Is there a gap in a four-state chain with the moves 03 ↔ 30, 10 ↔ 11 and 22 ↔ 33?

Each site of an infinite chain has the states |0⟩, |1⟩, |2⟩, |3⟩, and H = Σhᵢ, where hᵢ acts on 2 consecutive sites as P₁ + P₂ + P₃ + 2P₄, with orthogonal projectors on
P₁: |03⟩ − 2|30⟩
P₂: 3|10⟩ − 2|11⟩
P₃: |22⟩ − 3|33⟩
P₄: the span of |13⟩, |21⟩
Bound Δ, the infimum of the positive spectrum over all finite defects and domain walls between zero-energy states.

Lower bounds on the levels εₘ are rounded down.

The moves conserve the count N(2) + N(3). Up to period 3, the repeating patterns on which no term acts are 0, 02, 23, 002, 012 and 123.

On 3 sites, h₁+h₂ splits the strings on which it acts into connected classes. Those with the lowest nonzero levels are:
003 030 300: [[1,−2,0], [−2,5,−2], [0,−2,4]]/5, eigenvalues 0, 3/5, 7/5
010 011 (and 5 more with this spectrum): [[9,−6], [−6,4]]/13, eigenvalues 0, 1
013 (and 7 more with this spectrum): 2
022 033 220 303 330: [[1,−3,0,0,0], [−3,11,0,−4,0], [0,0,1,0,−3], [0,−4,0,10,−4], [0,0,−3,−4,17]]/10, characteristic polynomial x(1250x⁴ − 5000x³ + 6175x² − 2350x + 87), eigenvalues 0, 0.0414, 0.624, 1.38, 1.96
100 101 110 111: [[9,0,−6,0], [0,9,0,−6], [−6,0,13,−6], [0,−6,−6,8]]/13, characteristic polynomial x(x − 1)(13x² − 26x + 9), eigenvalues 0, (13 − 2√13)/13, 1, (13 + 2√13)/13
103 113 130: [[58,−30,−26], [−30,150,0], [−26,0,182]]/65, characteristic polynomial 65x³ − 390x² + 692x − 312, eigenvalues 0.685, 2.42, 2.90
122 133: [[1,−3], [−3,29]]/10, characteristic polynomial 5x² − 15x + 1, eigenvalues (15 − √205)/10, (15 + √205)/10
221 331: [[21,−3], [−3,9]]/10, characteristic polynomial 5x² − 15x + 9, eigenvalues (15 − 3√5)/10, (15 + 3√5)/10
222 233 332: [[2,−3,−3], [−3,9,0], [−3,0,9]]/10, eigenvalues 0, 9/10, 11/10
223 322 333: [[1,0,−3], [0,1,−3], [−3,−3,18]]/10, eigenvalues 0, 1/10, 19/10

Lower bounds. Let εₘ be the least nonzero level of m consecutive terms with open ends. Terms more than 1 apart commute, so their products are ≥ 0, and ‖h‖ ≤ 2. Squaring the block and adding its translates, as Knabe did, then gives Δ ≥ (mεₘ − 2)/(m − 1), which no length below makes positive. A semidefinite program also looks for a γ for which H² − γH splits into positive m-term pieces and positive distant products, so Δ ≥ γ.
m | largest matrix | εₘ ≥ | in the class of | unknowns in the program | γ | seconds
2 | 5 | 0.0413 | 022 | 5 | fails (≈ −0.80) | 0.03
3 | 10 | 0.0294 | 0223 | 55 | fails (≈ −0.12) | 0.08
4 | 22 | 0.00139 | 12022 | 435 | fails (≈ −0.010) | 0.5
5 | 54 | 0.00008 | 120022 | – | not run | 0.3

Upper bounds. H maps a finite defect in such patterns only to other shapes and positions of it, and any positive level among these is at least Δ (z is the Bloch phase per step, tried at ±1). A search of hundreds of defects for low levels gave these examples:
- …000 102 000… and …000 112 000… form a closed class, which stays in place. On it 13H = [[9,−6], [−6,4]]. Here there is 1 zero mode, and the next level is 1.
- …000 3 000… only hops, in steps of 1. On it 5H = 5 − 2z − 2z⁻¹. At z = 1 this is 1/5.
- …2323 3 3232… and …3232 2 2323… form a closed class, which travels in steps of 2. On it 10H = [[18,−3−3z⁻¹], [−3−3z,2]]. Its rank is 1 at z = 1, with null vector (1, 3), but 2 at z = −1. So a band rises continuously from zero, as about 0.18 times the squared change in wave number.

Hence Δ = 0, and no block of any length could give a positive bound.